Is there a gap in a qutrit chain with the moves 02 ↔ 20 and 12 ↔ 21?

Each site of an infinite chain has the states |0⟩, |1⟩, |2⟩, and H = Σhᵢ, where hᵢ acts on 2 consecutive sites as P₁ + P₂ + P₃, with orthogonal projectors on
P₁: |02⟩ − |20⟩
P₂: |12⟩ − 2|21⟩
P₃: |22⟩
Bound Δ, the infimum of the positive spectrum over all finite defects and domain walls between zero-energy states.

All bounds are rounded outwards (lower ones down, upper ones up).

The moves conserve the counts N(1) and N(2). Up to period 3, the repeating patterns on which no term acts are 0, 1, 01, 001 and 011.

On 3 sites, h₁+h₂ splits the strings on which it acts into connected classes:
002 020 200: [[1,−1,0], [−1,2,−1], [0,−1,1]]/2, eigenvalues 0, 1/2, 3/2
012 021 201: [[2,−4,0], [−4,13,−5], [0,−5,5]]/10, characteristic polynomial x(5x² − 10x + 3), eigenvalues 0, (5 − √10)/5, (5 + √10)/5
022 202 220: [[3,−1,0], [−1,2,−1], [0,−1,3]]/2, eigenvalues 1/2, 3/2, 2
102 120 210: [[5,−5,0], [−5,7,−4], [0,−4,8]]/10, characteristic polynomial x(10x² − 20x + 9), eigenvalues 0, (10 − √10)/10, (10 + √10)/10
112 121 211: [[1,−2,0], [−2,5,−2], [0,−2,4]]/5, eigenvalues 0, 3/5, 7/5
122 212 221: [[6,−2,0], [−2,5,−2], [0,−2,9]]/5, eigenvalues 3/5, 7/5, 2
222: 2

On 4 sites, h₁+h₂+h₃ has these lowest classes:
0012 0021 0201 2001: [[2,−4,0,0], [−4,13,−5,0], [0,−5,10,−5], [0,0,−5,5]]/10, characteristic polynomial x(x − 1)(20x² − 40x + 7), eigenvalues 0, (10 − √65)/10, 1, (10 + √65)/10
0112 0121 0211 2011: [[2,−4,0,0], [−4,10,−4,0], [0,−4,13,−5], [0,0,−5,5]]/10, characteristic polynomial x(x − 1)(25x² − 50x + 11), eigenvalues 0, (5 − √14)/5, 1, (5 + √14)/5
0122 0212 0221 2012 2021 2201: [[12,−4,0,0,0,0], [−4,15,−4,−5,0,0], [0,−4,23,0,−5,0], [0,−5,0,7,−4,0], [0,0,−5,−4,18,−5], [0,0,0,0,−5,15]]/10, characteristic polynomial (x − 1)(x − 2)(500x⁴ − 3000x³ + 5895x² − 4260x + 782), eigenvalues 0.273, 1, 1.17, 1.73, …

Lower bounds. Let εₘ be the least nonzero level of m consecutive terms with open ends. Terms more than 1 apart commute, so their products are ≥ 0, and ‖h‖ ≤ 1. Squaring the block and adding its translates, as Knabe did, then gives Δ ≥ (mεₘ − 1)/(m − 1), which no length below makes positive. A semidefinite program also looks for a γ for which H² − γH splits into positive m-term pieces and positive distant products, so Δ ≥ γ.
m | largest matrix | εₘ ≥ | in the class of | unknowns in the program | γ | seconds
2 | 3 | 0.3675 | 012 | 3 | fails (≈ −0.0010) | 0.01
3 | 6 | 0.1937 | 0012 | 25 | none | 0.02
4 | 10 | 0.1224 | 00012 | 153 | none | 0.06
5 | 20 | 0.0793 | 000112 | – | not run | 0.04
6 | 35 | 0.0538 | 0000112 | – | not run | 0.1
7 | 70 | 0.0392 | 00000112 | – | not run | 0.4

Upper bounds. H maps a finite defect in such patterns only to other shapes and positions of it, and any positive level among these is at least Δ (z is the Bloch phase per step, tried at ±1). A search of hundreds of defects for low levels gave these examples:
- …111 2 111… only hops, in steps of 1. On it 5H = 5 − 2z − 2z⁻¹. At z = 1 this is 1/5.
- …0101 2 0101… and …1010 2 1010… form a closed class, which travels in steps of 2. On it 10H = [[7,−4−5z⁻¹], [−4−5z,13]]. At z = 1 the lowest level is (10 − 3√10)/10 ≤ 0.05132.
- …000 2 000… only hops, in steps of 1. On it 2H = 2 − z − z⁻¹. Its rank is 0 at z = 1 but 1 at z = −1. So a band rises continuously from zero, as about 0.50 times the squared change in wave number.

Hence Δ = 0, and no block of any length could give a positive bound.